Is the CCSD density matrix that of any state? CN₂O₂ (SMILES O=C=NN=O) with N1–N2 at 2.7 Å, (10e, 9o)

The model geometry is planar Cs, with these bond lengths in Å: C–O1 1.15; C–N1 1.20; N1–N2 1.34; N2–O2 1.19. Angles: N2–N1–C 141°, O1–C–N1 170°, O2–N2–N1 117°. Dihedrals: N2–N1–C–O1 180°, O2–N2–N1–C 180°. From there N1–N2 is set to 2.7 Å, the pieces moving rigidly. H is the Coulomb Hamiltonian of 10 electrons in the 9 natural orbitals of a ¹A′ CASSCF/cc-pVDZ solution, with 13 inner orbitals (13 a′) kept full. This finite model is defined by its integrals in double precision, and its lower bounds say nothing about the continuum.

Orbitals (Cs labels; main atomic weights):
1 (a″): π(C–O1, C–N1); O1 2p 51%, C 2p 37%
2 (a″): mixed π; N1 2p 58%, O1 2p 34%
3 (a′): in-plane π(C–O1); O1 2p 52%, C 2p 38%
4 (a″): π(N2–O2); O2 2p 60%, N2 2p 40%
5 (a′): mixed; N2 2p 38%, N1 2p 35%
6 (a′): σ*(N1–N2); N2 2p 42%, N1 2p 30%
7 (a″): π*(N2–O2); N2 2p 60%, O2 2p 39%
8 (a″): π*(C–O1, C–N1); C 2p 55%, N1 2p 29%
9 (a′): in-plane π*(C–O1, C–N1); C 2p 53%, N1 2p 25%

The determinant Φ with occupations |222220000⟩ lies at −296.1997 hartree. E is H's lowest singlet eigenvalue, in millihartree (mEh) from there, and −E will be called the correlation energy. Which positivity conditions do the CCSD moments break, and does that take the CCSD energy below E?

Energy bounds are rounded outwards (lower ones down, upper ones up), and the Hartree–Fock, MP2, CCSD and CCSD(T) energies towards E. The bounds' gaps, and the percentages that follow, come from the printed numbers.

⟨H⟩ is linear in the one- and two-electron density matrices (the moments), so its minimum under conditions that every state obeys is a lower bound, here certified in interval arithmetic. The minimizing moments are called the optimum. With annihilators a, occupations n = a†a and their total N, ⟨B†B⟩ ≥ 0 for any linear combination B of monomials aa (D), a†a† (Q) or a†a (G). For aaa (T1) or a†aa (T2), the three-electron terms cancel in ⟨B†B + BB†⟩ ≥ 0. The moments are spin-invariant, and obey the sum rules ⟨X(N − 10)⟩ = ⟨XS_z⟩ = 0 for X = 1 or a†a.

Full CI (2,676 ¹A′ functions) gives a state Ψ with the leading weights |222220000⟩ 0.522, |222202000⟩ 0.354, |222020200⟩ 0.029, |222002200⟩ 0.019, |221211001⟩ 0.014, |202220020⟩ 0.0061. Another singlet lies only about 9.9 mEh higher, so an optimum may resemble a mixture of states more than Ψ. Ψ proves E ≤ −303.599 and is numerically exact, so a lower bound's gap to that is its own slack. MP2, CCSD (iterated from the CISD amplitudes) and CCSD(T) are floating-point values for the same H, on the restricted Hartree–Fock solution that Φ relaxes to. Its HOMO–LUMO gap is 0.20 hartree. In mEh from Φ, it lies at −19.478, MP2 at −201.327, CCSD at −289.206 and CCSD(T) at −313.725.

The CCSD moments are symmetrized matrix elements between its left (Λ) and right states. They obey the sum rules and give its energy, but since the two states differ, squares need not be positive. Like the optima, they are uncertified. In this selection, n with no arrow counts both spins, and S is an orbital's spin.
rounded mean of | Ψ | CCSD | DQG+T1+T2 | DQG
n₁ | 1.982 | 1.986 | 1.978 | 1.947
n₂ | 1.954 | 1.969 | 1.913 | 1.604
n₃ | 1.940 | 1.946 | 1.938 | 1.943
n₄ | 1.893 | 1.890 | 1.893 | 1.884
n₅ | 1.188 | 1.236 | 1.203 | 1.354
n₆ | 0.818 | 0.766 | 0.843 | 1.006
n₇ | 0.107 | 0.110 | 0.107 | 0.115
n₈ | 0.064 | 0.044 | 0.067 | 0.071
n₉ | 0.055 | 0.054 | 0.058 | 0.075
a†₆↑a†₆↓a₅↓a₅↑ | −0.468 | −0.467 | −0.449 | −0.289
a†₇↑a†₇↓a₄↓a₄↑ | −0.222 | −0.224 | −0.222 | −0.224
a†₈↑a†₈↓a₂↓a₂↑ | −0.104 | −0.106 | −0.103 | −0.102
S₂·S₈ | −0.014 | −0.004 | −0.014 | −0.024
S₅·S₉ | −0.013 | −0.014 | −0.014 | −0.009

An eigenvalue is the least value of a condition's mean square over B with coefficients of norm 1. For the CCSD moments:
condition | eigenvalue | its operator B
D | −0.0022 | 0.70 a₇↓a₆↑ − 0.70 a₇↑a₆↓ + …
Q | −0.0022 | 0.70 a†₄↑a†₅↓ − 0.70 a†₄↓a†₅↑ + …
G | −0.0031 | 0.46 a†₃↑a₆↑ + 0.46 a†₃↓a₆↓ + 0.40 a†₂↑a₈↑ + 0.40 a†₂↓a₈↓ + 0.27 a†₃↑a₉↑ + …
T1 | −0.0015 | 0.41 a₆↓a₆↑a₂↑ − 0.40 a₉↑a₆↓a₁↑ + 0.39 a₈↑a₆↓a₃↑ − 0.32 a₆↓a₆↑a₁↑ + 0.31 a₅↓a₅↑a₂↑ + …
T2 | −0.023 | 0.57 a†₅↓a₆↓a₆↑ − 0.43 n₆↓a₅↑ − 0.43 n₆↑a₅↑ + 0.33 n₅↓a₅↑ − 0.17 n₈↓a₅↑ + …

CCSD violates D, for example on orbitals 4 [π(N2–O2)], 5 [mixed], 6 [σ*(N1–N2)] and 7 [π*(N2–O2)]. Take B₁ = a₅↓a₄↑ and B₂ = a₇↓a₆↑.
rounded mean of | Ψ | CCSD
B₁†B₁ = n₄↑n₅↓ | 0.5626 | 0.5635
B₂†B₂ = n₆↑n₇↓ | 0.0224 | 0.0009
B₁†B₂ = a†₄↑a†₅↓a₇↓a₆↑ | 0.0255 | 0.0343
In the last column the cross term's size exceeds the Cauchy–Schwarz limit √(0.5635×0.0009) = 0.0225. For B = B₁ − 12B₂, ⟨B†B⟩ = 0.5635 + 144×0.0009 − 24×0.0343 = −0.1301, against 3.1762 in Ψ.

CCSD violates Q, for example on orbitals 4 [π(N2–O2)], 5 [mixed], 6 [σ*(N1–N2)] and 7 [π*(N2–O2)]. Take B₁ = a†₆↑a†₇↓ and B₂ = a†₄↑a†₅↓.
rounded mean of | Ψ | CCSD
B₁†B₁ = (1−n₆↑)(1−n₇↓) = 1 − n₆↑ − n₇↓ + n₆↑n₇↓ | 0.5598 | 0.5631
B₂†B₂ = (1−n₄↑)(1−n₅↓) = 1 − n₄↑ − n₅↓ + n₄↑n₅↓ | 0.0222 | 0.0009
B₁†B₂ = a₇↓a₆↑a†₄↑a†₅↓ = a†₄↑a†₅↓a₇↓a₆↑ | 0.0255 | 0.0343
In the last column the cross term's size exceeds the Cauchy–Schwarz limit √(0.5631×0.0009) = 0.0225. For B = B₁ − 12B₂, ⟨B†B⟩ = 0.5631 + 144×0.0009 − 24×0.0343 = −0.1305, against 3.1446 in Ψ.

CCSD violates G, for example on orbitals 4 [π(N2–O2)], 5 [mixed], 6 [σ*(N1–N2)] and 7 [π*(N2–O2)]. Take B₁ = a†₆↓a₄↓ and B₂ = a†₅↑a₇↑.
rounded mean of | Ψ | CCSD
B₁†B₁ = n₄↓(1−n₆↓) = n₄↓ − n₄↓n₆↓ | 0.5597 | 0.5630
B₂†B₂ = (1−n₅↑)n₇↑ = n₇↑ − n₅↑n₇↑ | 0.0221 | 0.0008
B₁†B₂ = a†₄↓a₆↓a†₅↑a₇↑ = a†₄↓a†₅↑a₇↑a₆↓ | 0.0255 | 0.0343
In the last column the cross term's size exceeds the Cauchy–Schwarz limit √(0.5630×0.0008) = 0.0212. For B = B₁ − 11B₂, ⟨B†B⟩ = 0.5630 + 121×0.0008 − 22×0.0343 = −0.0948, against 2.6728 in Ψ.

CCSD violates T1, for example on orbitals 4 [π(N2–O2)], 5 [mixed], 6 [σ*(N1–N2)] and 7 [π*(N2–O2)]. Take B₁ = a₇↓a₇↑a₆↑, B₂ = a₆↑a₄↓a₄↑ and B₃ = a₇↑a₅↓a₄↑ (braces are anticommutators).
rounded mean of | Ψ | CCSD
{B₁†, B₁} = n₆↑n₇↑n₇↓ + (1−n₆↑)(1−n₇↑)(1−n₇↓) = 1 − n₆↑ − n₇↑ − n₇↓ + n₆↑n₇↑ + n₆↑n₇↓ + n₇↑n₇↓ | 0.57982 | 0.56015
{B₂†, B₂} = n₄↑n₄↓n₆↑ + (1−n₄↑)(1−n₄↓)(1−n₆↑) | 0.41751 | 0.43533
{B₃†, B₃} = n₄↑n₅↓n₇↑ + (1−n₄↑)(1−n₅↓)(1−n₇↑) | 0.00172 | 0.00302
{B₁†, B₂} = [n₆↑ + (1−n₆↑)]a†₇↑a†₇↓a₄↓a₄↑ = a†₇↑a†₇↓a₄↓a₄↑ | −0.22188 | −0.22362
{B₁†, B₃} = −[n₇↑ + (1−n₇↑)]a†₆↑a†₇↓a₅↓a₄↑ = −a†₆↑a†₇↓a₅↓a₄↑ | −0.02552 | −0.03433
{B₂†, B₃} = [n₄↑ + (1−n₄↑)]a†₄↓a†₆↑a₇↑a₅↓ = a†₄↓a†₆↑a₇↑a₅↓ | 0.02269 | 0.03399
For B = B₁ − B₂ + 19B₃, the last column gives ⟨B†B + BB†⟩ = 0.56015 + 0.43533 + 361×0.00302 + 2×0.22362 − 38×0.03433 − 38×0.03399 = −0.06322, against 0.23003 in Ψ.

CCSD violates T2, for example on orbitals 4 [π(N2–O2)], 5 [mixed] and 6 [σ*(N1–N2)]. Take B₁ = a†₅↓a₆↓a₆↑, B₂ = n₄↑a₅↑, B₃ = n₆↑a₅↑ and B₄ = n₆↓a₅↑, with {B₁†, B₂} = 0.
rounded mean of | Ψ | CCSD
{B₁†, B₁} = (1−n₅↓)n₆↑n₆↓ + n₅↓(1−n₆↑)(1−n₆↓) = n₅↓ − n₅↓n₆↑ − n₅↓n₆↓ + n₆↑n₆↓ | 0.960 | 0.962
{B₂†, B₂} = n₄↑n₅↑ + n₄↑(1−n₅↑) | 0.947 | 0.945
{B₃†, B₃} = n₅↑n₆↑ + (1−n₅↑)n₆↑ | 0.409 | 0.383
{B₄†, B₄} = n₅↑n₆↓ + (1−n₅↑)n₆↓ | 0.409 | 0.383
{B₁†, B₃} = a†₆↑a₆↑a₅↑a†₆↑a†₆↓a₅↓ = −a†₆↑a†₆↓a₅↓a₅↑ | 0.468 | 0.467
{B₁†, B₄} = a†₆↓a₆↓a₅↑a†₆↑a†₆↓a₅↓ = −a†₆↑a†₆↓a₅↓a₅↑ | 0.468 | 0.467
{B₂†, B₃} = n₄↑n₅↑n₆↑ + n₄↑(1−n₅↑)n₆↑ = n₄↑n₆↑ | 0.387 | 0.382
{B₂†, B₄} = n₄↑n₅↑n₆↓ + n₄↑(1−n₅↑)n₆↓ = n₄↑n₆↓ | 0.388 | 0.383
{B₃†, B₄} = n₅↑n₆↑n₆↓ + (1−n₅↑)n₆↑n₆↓ = n₆↑n₆↓ | 0.392 | 0.365
For B = 4B₁ + 3B₂ − 4B₃ − 4B₄, the last column gives ⟨B†B + BB†⟩ = 16×0.962 + 9×0.945 + 16×0.383 + 16×0.383 − 32×0.467 − 32×0.467 − 24×0.382 − 24×0.383 + 32×0.365 = −0.415, against 0.963 in Ψ.

The lower bounds L are:
conditions | L | gap over −E | seconds
DQ | −2294.704 | 656% | 0.7
DQG | −339.930 | 12% | 0.9
DQG+T1 | −319.617 | 5.3% | 2.4
DQG+T1+T2 | −305.343 | 0.57% | 20
Each comes with an identity ⟨H⟩ − L = a sum of squares, which holds for any moments that obey the sum rules. Split by condition, the certificates found give, in mEh:
certificate | moments | D | Q | G | T1 | T2 | rounding | ⟨H⟩ − L
DQ | Ψ | 249.333 | 1741.771 | – | – | – | 0.001 | 1991.105
DQ | CCSD | 251.923 | 1753.575 | – | – | – | 0.000 | 2005.498
DQG | Ψ | 5.318 | 5.765 | 25.247 | – | – | 0.001 | 36.331
DQG | CCSD | 5.662 | 6.545 | 38.516 | – | – | 0.001 | 50.724
DQG+T1 | Ψ | 0.527 | 2.314 | 8.678 | 4.498 | – | 0.001 | 16.018
DQG+T1 | CCSD | 0.636 | 3.269 | 19.165 | 7.341 | – | 0.000 | 30.411
DQG+T1+T2 | Ψ | 0.011 | 0.095 | 0.428 | 0.099 | 1.110 | 0.001 | 1.744
DQG+T1+T2 | CCSD | 0.416 | 0.141 | 1.279 | 0.239 | 14.062 | 0.000 | 16.137

CCSD is at least 14.393 mEh above E (about 4.7% of −E), although no state has its moments. Only DQG+T1+T2 shows that CCSD(T) is below E, and puts it at least 8.382 mEh below (about 2.8% of −E). MP2 is at least 102.272 mEh above E (about 34% of −E).